Casimir inequalities for the spin-1 Heisenberg checkerboard ladder

Each cell n ∈ ℤ has spins aₙ, bₙ, cₙ and dₙ of length 1 (ħ = 1), and

H = Σₙ [aₙ·cₙ + bₙ·dₙ + cₙ·aₙ₊₁ + dₙ·bₙ₊₁ + aₙ·bₙ + cₙ·dₙ + aₙ·dₙ + bₙ·cₙ].

Bound the ground-state energy per cell, e, in exact rationals by adding angular momenta.

Bounds and percentage ranges are rounded outwards (lower ends down, upper ends up), but a fraction's decimal after ≈ is rounded to the nearest. The gap and percentages come from the printed bounds.

Averaged over n, let x = ⟨aₙ·cₙ + bₙ·dₙ⟩/2, y = ⟨cₙ·aₙ₊₁ + dₙ·bₙ₊₁⟩/2, z = ⟨aₙ·bₙ + cₙ·dₙ⟩/2 and u = ⟨aₙ·dₙ + bₙ·cₙ⟩/2, so that e = 2x + 2y + 2z + 2u. A block here is two groups of spins, with one coupling inside each and one between them. The pairs in a group of total length A add up to [A(A + 1) − Σs(s + 1)]/2, and groups of lengths A ≥ B have a scalar product in [−B(A + 1), AB]. A block's lowest level, averaged over its images under the lattice's symmetries, is a linear inequality on the means, and a linear program combines these.

Single bonds give x ≥ −2, y ≥ −2, z ≥ −2 and u ≥ −2, so e ≥ −4 − 4 − 4 − 4 = −16.

Blocks of three spins:
- (a₁ + b₁ + c₁)² ≥ 0 puts its three pairs' sum at or above (0 − 3×2)/2, so x + z + u ≥ −3 (the last optimum had −6).
Then e = 2(x + z + u) + 2y ≥ −6 − 4 = −10. An optimal point is x = −1, y = −2, z = −1, u = −1.

Blocks of four spins:
- (a₁ + b₁ + c₁ + d₁)² ≥ 0 puts its six pairs' sum at or above (0 − 4×2)/2, so x + z + u ≥ −2 (was −3).
Then e = 2(x + z + u) + 2y ≥ −4 − 4 = −8. An optimal point is x = 0, y = −2, z = −1, u = −1. Such blocks of five or six gain nothing in x, y, z and u alone.

Bring in the uncoupled p = ⟨cₙ·bₙ₊₁ + dₙ·aₙ₊₁⟩/2, q = ⟨aₙ·bₙ₊₁ + bₙ·aₙ₊₁ + cₙ·dₙ₊₁ + dₙ·cₙ₊₁⟩/4 and r = ⟨aₙ·aₙ₊₁ + bₙ·bₙ₊₁ + cₙ·cₙ₊₁ + dₙ·dₙ₊₁⟩/4, which must cancel in the end:
- With a₁ + b₁ + d₁ + a₂ of length 0, 1, 2, 3 or 4, 3 c₁·(a₁ + b₁ + d₁ + a₂) + a₁·b₁ + a₁·d₁ + a₁·a₂ + b₁·d₁ + b₁·a₂ + d₁·a₂ is at least −4, −9, −10, −10 or −9, so 4x + 3y + 4z + 4u + p + q + r ≥ −10.
- With a₁ + b₁ + d₁ of length 0, 1, 2 or 3, −2 a₂·(a₁ + b₁ + d₁) + a₁·b₁ + a₁·d₁ + b₁·d₁ is at least 0 − 3 = −3, −2 − 2 = −4, −4 + 0 = −4 or −6 + 3 = −3, so x + z + u − 2p − 2q − 2r ≥ −4.
Then e = (4/9)(4x + 3y + 4z + 4u + p + q + r) + (2/9)(x + z + u − 2p − 2q − 2r) + (2/3)y ≥ −40/9 − 8/9 − 4/3 = −20/3 ≈ −6.6667. An optimal point is x = −1/3, y = −2, z = 0, u = −1, p = 0, q = 1, r = 1/3.

All two-group blocks of up to six among seven consecutive spins (ordered a₁, b₁, c₁, d₁, a₂, …), with 11 unknowns, stay at −20/3. The uncoupled p, q and r were picked with hindsight, by trying subsets of the means in this program's certificate.

From above, take products of blocks in which two groups at full length are coupled to their least total spin. The projection theorem gives the moments, and a bond between blocks has their product. Periods of 1 and 2 cells were searched.
- Single spins, repeated every cell: point a₁, d₁ up and b₁, c₁ down. Then x = −1, y = −1, z = −1 and u = 1, so e ≤ −4.
- Pairs: nothing lower was found.
- Up to four spins, repeated every cell: couple c₁ + b₂ (spin 2) with d₁ + a₂ (spin 2) to a singlet, so that, for example, ⟨c₁·d₁⟩ = −3/2. Then x = 0, y = −3/2, z = −3/2 and u = 0, so e ≤ −6.

Numerically, weighted clusters of 8 spins certify e ≥ −6.307 (0.4 s for the best cluster tried), and a matrix-product state of bond dimension 32 certifies e ≤ −6.079 (1 s). The gap between the rational bounds −20/3 and −6 is 0.667, about 11% of |e| ≈ 6.079. By the numerical bounds, the rational lower bound's own error is 53 to 89% of that gap.

The matrix-product state has x = −0.061, y = −1.549, z = −1.369, u = −0.061, p = 0.944, q = 0.053 and r = 0.052 (uncertified). Its excess over −20/3, which includes its own error, is the sum of each inequality's slack times its multiplier:

inequality | slack | multiplier | product
4x + 3y + 4z + 4u + p + q + r ≥ −10 | 0.438 | 4/9 | 0.195
x + z + u − 2p − 2q − 2r ≥ −4 | 0.411 | 2/9 | 0.091
y ≥ −2 | 0.451 | 2/3 | 0.301

These products, from the rounded means, add up to 0.587.

With coupling J on the u bonds, e = 2x + 2y + 2z + 2Ju. Keep to coupled pairs. Other blocks then matter too:
- c₁·(d₁ + a₂) ≥ −1×(2 + 1), so y + z ≥ −3.
- c₁·(a₁ + a₂) ≥ −1×(2 + 1), so x + y ≥ −3.
- c₁·(a₁ + d₁ + a₂) ≥ −1×(3 + 1), so x + y + z ≥ −4.
- c₁·(b₁ + a₂) ≥ −1×(2 + 1), so y + u ≥ −3.

J | optimal x, y, z, u | e ≥
0 to 1 | −1, −2, −1, 0 | −8
1 to 2 | −1, −2, 0, −1 | −6 − 2J
2 to 4 | −1, −1, 1, −2 | −2 − 4J